Free energy of the Ising model with couplings of both signs in a field on the trilayer square lattice with two types of bond

The infinite trilayer square lattice has sites A, B and C in each cell (x,y). With a bare letter meaning cell 0, the bonds of type 1 are the translates of A–B, B–B(1,0), B–B(0,1) and B–C; those of type 2 are the translates of A–A(1,0), A–A(0,1), C–C(1,0) and C–C(0,1). Each site has a spin + or −, and δᵢⱼ is 1 for equal spins and 0 otherwise, while uᵢ is 1 for + and 0 for −. The Boltzmann weight has a factor 4^δᵢⱼ for each bond of type 1, (2/3)^δᵢⱼ for each bond of type 2 and (5/2)^uᵢ for each site. Up to a shift of the energy's zero, that is H = −ΣJσᵢσⱼ − hΣσᵢ with βJ₁ = 0.693, βJ₂ = −0.203 and βh = 0.458. Z sums these weights on a box of N sites with free boundaries. Bound p = lim (ln Z)/N, which is −βf per site.

Bounds are rounded outwards (lower ones down, upper ones up), and the gaps between them come from the printed numbers.

Give the states +, − independent probabilities (4/5, 1/5) on A and C; (1, 0) on B. By Gibbs–Bogoliubov, p is at least any state's entropy plus its mean log weight, here 0.3336 + (6/5) ln 4 + (68/75) ln(2/3) + (13/15) ln(5/2), so p ≥ 2.4236.

Order the sites by y, then x, then letter, and write the weight as a product of one factor W per site, which depends on that site and on a few earlier ones, its shield. Summing over the last site turns its W into a number R(shield), and so on backwards, so each site multiplies Z by between min R and max R. Moving a positive factor from some sites in one W to their translates in another leaves p unchanged, and can make R more even. Each site is numbered 0, and its shield 1, 2, … is the first k of its list, but always includes those before the semicolon, with which it interacts.
A: A(−1,0), A(0,−1); B(−1,0), B(0,−1), B(1,−1), A(1,−1), C(−1,0), C(0,−1), B(2,−1), C(1,−1), A(2,−1)
B: A, B(−1,0), B(0,−1); B(1,−1), C(−1,0), C(0,−1), B(2,−1), C(1,−1), A(1,−1), B(3,−1), B(−2,0)
C: B, C(−1,0), C(0,−1); C(1,−1), B(1,−1), B(−1,0), B(2,−1), C(2,−1), A, A(1,−1), B(3,−1)

With nothing moved, only the sites that interact with site 0 matter.
A: W = (2/3)^(δ₀₁ + δ₀₂) · (5/2)^u₀, so R(++) = 10/9 + 1 = 19/9, R(+−) = R(−+) = 5/3 + 2/3 = 7/3, R(−−) = 5/2 + 4/9 = 53/18.
B: W = 4^(δ₀₁ + δ₀₂ + δ₀₃) · (5/2)^u₀, so R(+++) = 160 + 1 = 161, R(++−) = R(+−+) = R(−++) = 40 + 4 = 44, R(+−−) = R(−+−) = R(−−+) = 10 + 16 = 26, R(−−−) = 5/2 + 64 = 133/2.
C: W = 4^δ₀₁ · (2/3)^(δ₀₂ + δ₀₃) · (5/2)^u₀, so R(+++) = 40/9 + 1 = 49/9, R(++−) = R(+−+) = 20/3 + 2/3 = 22/3, R(+−−) = 10 + 4/9 = 94/9, R(−++) = 10/9 + 4 = 46/9, R(−+−) = R(−−+) = 5/3 + 8/3 = 13/3, R(−−−) = 5/2 + 16/9 = 77/18.
Hence 19/9 × 26 × 77/18 ≤ e^(3p) ≤ 53/18 × 161 × 94/9, and 1.819 ≤ p ≤ 2.836.

At k = 2, move factors from 1 of A to 0 of A; 2 of A to 0 of A; 1 of B to 0 of A; 2 of B to 0 of B; 3 of B to 0 of B and 1 of C to 0 of B.
A: W = (2/3)^(δ₀₁ + δ₀₂) · (5/2)^u₀ · (3/4)^(2u₀ − u₁ − u₂) · 3^u₀, so R(++) = 10/3 + 16/9 = 46/9, R(+−) = R(−+) = 15/4 + 8/9 = 167/36, R(−−) = 135/32 + 4/9 = 1343/288.
B: W = 4^(δ₀₁ + δ₀₂ + δ₀₃) · (5/2)^u₀ · (1/3)^(−2u₀ + u₁ + u₂ + u₃) · 2^u₀, so R(+++) = 320/3 + 1/27 = 2881/27, R(++−) = R(+−+) = R(−++) = 80 + 4/9 = 724/9, R(+−−) = R(−+−) = R(−−+) = 60 + 16/3 = 196/3, R(−−−) = 45 + 64 = 109.
C: W = 4^δ₀₁ · (2/3)^(δ₀₂ + δ₀₃) · (5/2)^u₀ · (1/2)^u₁, so R(+++) = 20/9 + 1/2 = 49/18, R(++−) = R(+−+) = 10/3 + 1/3 = 11/3, R(+−−) = 5 + 2/9 = 47/9, R(−++) = 10/9 + 4 = 46/9, R(−+−) = R(−−+) = 5/3 + 8/3 = 13/3, R(−−−) = 5/2 + 16/9 = 77/18.
Hence 167/36 × 196/3 × 49/18 ≤ e^(3p) ≤ 46/9 × 109 × 47/9, and 2.238 ≤ p ≤ 2.659.

Next, arbitrary moved factors are optimized for each side separately, the lower one by a local search. The upper bound is then the Markov entropy decomposition, which replaces the entropy per site by that of a site given its shield. Gaps are relative to Δ = p − 1.8052, the gain over uniformly random states, which is 0.630 at the midpoint of the best bounds.
k | shield states | p ≥ | p ≤ | gap/Δ | time
2 | 20 | 2.432 | 2.518 | 14% | 0.2 s
3 | 24 | 2.432 | 2.446 | 2.2% | 0.2 s
4 | 48 | 2.4332 | 2.4408 | 1.2% | 0.3 s
5 | 96 | 2.4332 | 2.4407 | 1.2% | 0.4 s
7 | 384 | 2.4338 | 2.4361 | 0.37% | 0.8 s
9 | 1,536 | 2.43496 | 2.43593 | 0.15% | 3 s
11 | 6,144 | 2.43545 | 2.43579 | 0.054% | 45 s

Adding B(−1,0) for A at k = 3 divides the gap by 6.1. The Bethe approximation, 2.43551, is not excluded by the bounds. At k = 7, the upper bound is 2.836 with nothing moved, 2.5173 with one-site factors, 2.4362 with pairs and 2.4361 with triples, as with all factors.

The local distribution that attains the k = 11 upper bound has, uncertified, ⟨δᵢⱼ⟩ = 0.888 on type 1, ⟨δᵢⱼ⟩ = 0.612 on type 2 and ⟨uᵢ⟩ = 0.852, against 0.900, 0.680 and 0.867 in the product state. With the weight (5/2)^(uᵢ) changed to w^(uᵢ), the bounds on p are these.
w | product state ≥ | k = 7 ≥ | k = 7 ≤
4/3 | 1.896 | 1.9113 | 1.9173
5/3 | 2.080 | 2.0933 | 2.0976
2 | 2.233 | 2.2449 | 2.2481
5/2 | 2.423 | 2.4338 | 2.4361
3 | 2.582 | 2.5909 | 2.5926
4 | 2.836 | 2.84359 | 2.84447
6 | 3.204 | 3.20863 | 3.20899